Barta's bound for the XY model on a ring of 14 with second-neighbour bonds

For 14 spins 1/2, H = Σ (−SᵢˣSⱼˣ − SᵢʸSⱼʸ) over 28 bonds: the path 1–2–…–14, 1–3, 1–13, 1–14, 2–4, 2–14, 3–5, 4–6, 5–7, 6–8, 7–9, 8–10, 9–11, 10–12, 11–13, 12–14. Bound the lowest energy E with total Sᶻ = 0, and the step from E to the lowest energy with Sᶻ = 1.

Bounds are rounded outwards (lower ones down, upper ones up) unless marked “about”, and the stars' minima are rounded down. Errors and the step's range come from the printed bounds.

Every exchange element is −1/2, though the graph has odd loops, so E ≥ min Hψ/ψ for any ψ > 0 on the 3432 configurations with 7 spins down. If a counts antiparallel bonds, ψ = 1 has Hψ/ψ = −0.5a. As a is at most 20 and averages 28×2×7×7/(14×13) = 196/13, −10 ≤ E ≤ −7.538.

Take ψ = tᵃ with t = 1.11. Exchanging an antiparallel bond's spins adds −½t^(the change in a) to the diagonal energy. The worst configuration at each a:
a | configurations | down spins of the worst | Hψ/ψ
20 | 56 | {1,2,5,6,9,10,12} | −½(4 + 16t⁻²) ≥ −8.493
18 | 658 | {1,2,3,6,7,10,11} | −½(3t² + 6 + 9t⁻²) ≥ −8.501
16 | 1232 | {1,2,4,6,8,10,12} | −½(7t² + 6 + 3t⁻²) ≥ −8.530
14 | 870 | {1,3,5,7,9,11,13} | −½(14t²) ≥ −8.625
12 | 420 | {1,2,3,4,8,9,10} | −½(4t⁴ + 8t²) ≥ −7.965
10 | 154 | {1…5,7,9} | −½(2t⁴ + 6t² + 2) ≥ −6.215
8 | 28 | {1…6,8} | −½(2t⁴ + 5t² + t⁻²) ≥ −5.005
6 | 14 | {1…7} | −½(4t⁴ + 2t²) ≥ −4.269
So E ≥ −8.625. Raising t worsens the row a = 14, and lowering it a = 18. Numerically, those values of a hold 12% and 40% of the true state's weight.

For comparison, a star of d bonds with Sᶻ = m has its lowest level at −Δ/4 − ½√((d+1)²/4 + (Δ² − 1)m²) if |m| ≤ (d − 1)/2, where Δ = 0 is the zz coupling. Its polarized states, at Δd/4, lie higher. H is half the sum of the stars of 4 bonds around every site, with the minima −½√(2.5² − 1×0.5²), so E ≥ ½(−14×1.225) = −8.575.

The eigenvector certifies −8.04867 ≤ E ≤ −8.04866. Barta's and Rayleigh's bounds, each optimized, with parameters counted after symmetry and errors relative to that upper end:
  tᵃ (1 parameter): −8.550 (6.2%) and −7.973 (0.94%)
  a factor per bond (2 parameters): −8.535 (6.0%) and −7.981 (0.84%)
  + pairs at distance 2 (4 parameters): −8.312 (3.3%) and −8.0411 (0.094%)
  + all pairs (6 parameters): −8.104 (0.69%) and −8.04808 (0.0072%)
Rayleigh's best t is about 1.179, and at its unrounded value Barta's bound is about −9.7.

With 6 spins down, such functions give [−7.947, −7.87645]. So by them alone the step lies between −7.947 + 8.04808 = 0.10108 and −7.87645 + 8.104 = 0.22755. That sector's eigenvector certifies [−7.87698, −7.87697], and the two eigenvectors narrow the difference to [0.17168, 0.1717].